Vibrational levels v = 0 to 5 of ²⁴Mg¹⁰⁷Ag

The ²Σ⁺ state of ²⁴Mg¹⁰⁷Ag, not rotating and with electron spin ignored, is modelled in cm⁻¹ on the whole line by

H = −1.687 d²/dx² + V, V = 6360y² + 400y³ − 100y⁴ − 300y⁵ + 100y⁶, y = 1 − e⁻ˣ < 1.

Here x = 1.4(r − 2.626) for a bond length r in Å, and the reduced mass 19.59 u gives the kinetic coefficient K = 1.687. V was fitted to B3LYP/def2-TZVPP energies from 2.32 to 3.18 Å (rms error 0.8 cm⁻¹ about its unrounded minimum) and made to keep a single well outside that range; the rounded numbers define H.

Enclose the eigenvalues E₀ < … < E₅. Could a single Morse curve have these 6 levels? All claims are about this model, not about experiment.

Bounds, including derived ones and any figure marked "at least", are rounded outwards (lower ones down, upper ones up). Unless stated otherwise, widths and differences come from the printed numbers.

A lower bound on E₅ from a trial function needs one on E₆ first. The Morse curve M = 6280(y + 0.006)² − 11 lies under V, since V − M ≈ 10.77 − 75.36y + 80y² + 400y³ − 100y⁴ − 300y⁵ + 100y⁶ is never negative for y ≤ 1 (Sturm's theorem). Its levels, 207.093(v + ½) − 1.687(v + ½)² − 11, are lower bounds by the min–max principle: E₀ ≥ 92.1, E₁ ≥ 295.8, E₂ ≥ 496.1, E₃ ≥ 693.1, E₄ ≥ 886.7, E₅ ≥ 1076.9 and E₆ ≥ 1263.8.

As trial functions take φ_v = exp(−(61.08 − v)x − 61.4e⁻ˣ) L_v^(122.16 − 2v)(122.8e⁻ˣ), with L a Laguerre polynomial. They are the eigenfunctions of a Morse curve close to 6359.9(y + 0.00293)², and their mean energies ε and variances σ² are rational. Kato's inequalities, ε − σ²/(β − ε) ≤ E_v ≤ ε + σ²/(ε − α) for E_(v−1) ≤ α < ε < β ≤ E_(v+1), pass each level's best bound so far to its neighbour. Going down, the first step is 1091.3467 − 27.030/(1263.8 − 1091.3467) for E₅. Going up from E₀ ≤ 103.196, the first step is 307.1679 + 13.56/203.9719 for E₁.

v | ε | σ² | lower | upper
0 | 103.1959 | 6.732 | 103.162 | 103.196
1 | 307.1679 | 13.56 | 307.100 | 307.235
2 | 507.9845 | 12.09 | 507.923 | 508.045
3 | 705.6299 | 10.32 | 705.576 | 705.683
4 | 900.0888 | 13.98 | 900.015 | 900.161
5 | 1091.3467 | 27.030 | 1091.189 | 1091.489

Lehmann's method uses all functions at once: if (H − λ)(H − 1263.8) is negative on a j-dimensional space, at least j levels lie between λ and 1263.8, and as at most 6 lie below that, E_(6−j) > λ. Take exp(−(56.08 + k)x − 61.4e⁻ˣ) for k = 0, …, N − 1, which span φ₀ to φ₅ at N = 6. With Ritz values from above, the widths, in parts per million of the fundamental (204.0 cm⁻¹), are as follows. The first row is the table above, and the others are taken before rounding. Only the first row's time includes optimizing the exponents.

functions | E₀ | E₁ | E₂ | E₃ | E₄ | E₅ | time
one each | 170 | 660 | 600 | 520 | 720 | 1500 | 600 ms
N = 6 | 0.0069 | 0.51 | 10 | 59 | 150 | 650 | 7 ms
N = 10 | <0.001 | <0.001 | <0.001 | <0.001 | <0.001 | 0.052 | 10 ms
N = 14 | <0.001 | <0.001 | <0.001 | <0.001 | <0.001 | <0.001 | 20 ms

Combining the same 6 functions divides the width by 25000 for E₀, and by 2.3 for E₅. For v = 2 and 3, ε is provably below E_v (by up to 0.0090), so the mean alone would have been a false upper bound. The best of these enclosures for ²⁴Mg¹⁰⁷Ag, rounded outwards, are:

v | E_v | E_v − 2E_(v−1) + E_(v−2)
0 | [103.16475, 103.16476] | –
1 | [307.16766, 307.16767] | –
2 | [507.99348, 507.99349] | [−3.17711, −3.17707]
3 | [705.63103, 705.63104] | [−3.18829, −3.18825]
4 | [900.06916, 900.06917] | [−3.19944, −3.19940]
5 | [1091.29674, 1091.29675] | [−3.21057, −3.21053]

A Morse spectrum has equal second differences, so these levels are not one. Extrapolating it from the lowest three gives 10E₂ − 15E₁ + 6E₀ for v = 5. That lies in [1091.40825, 1091.40856], and is too high by at least 0.11 cm⁻¹.

Gaps and ratios use the printed bounds unless stated. Intermediate decimals and uncertified values are each rounded from full precision.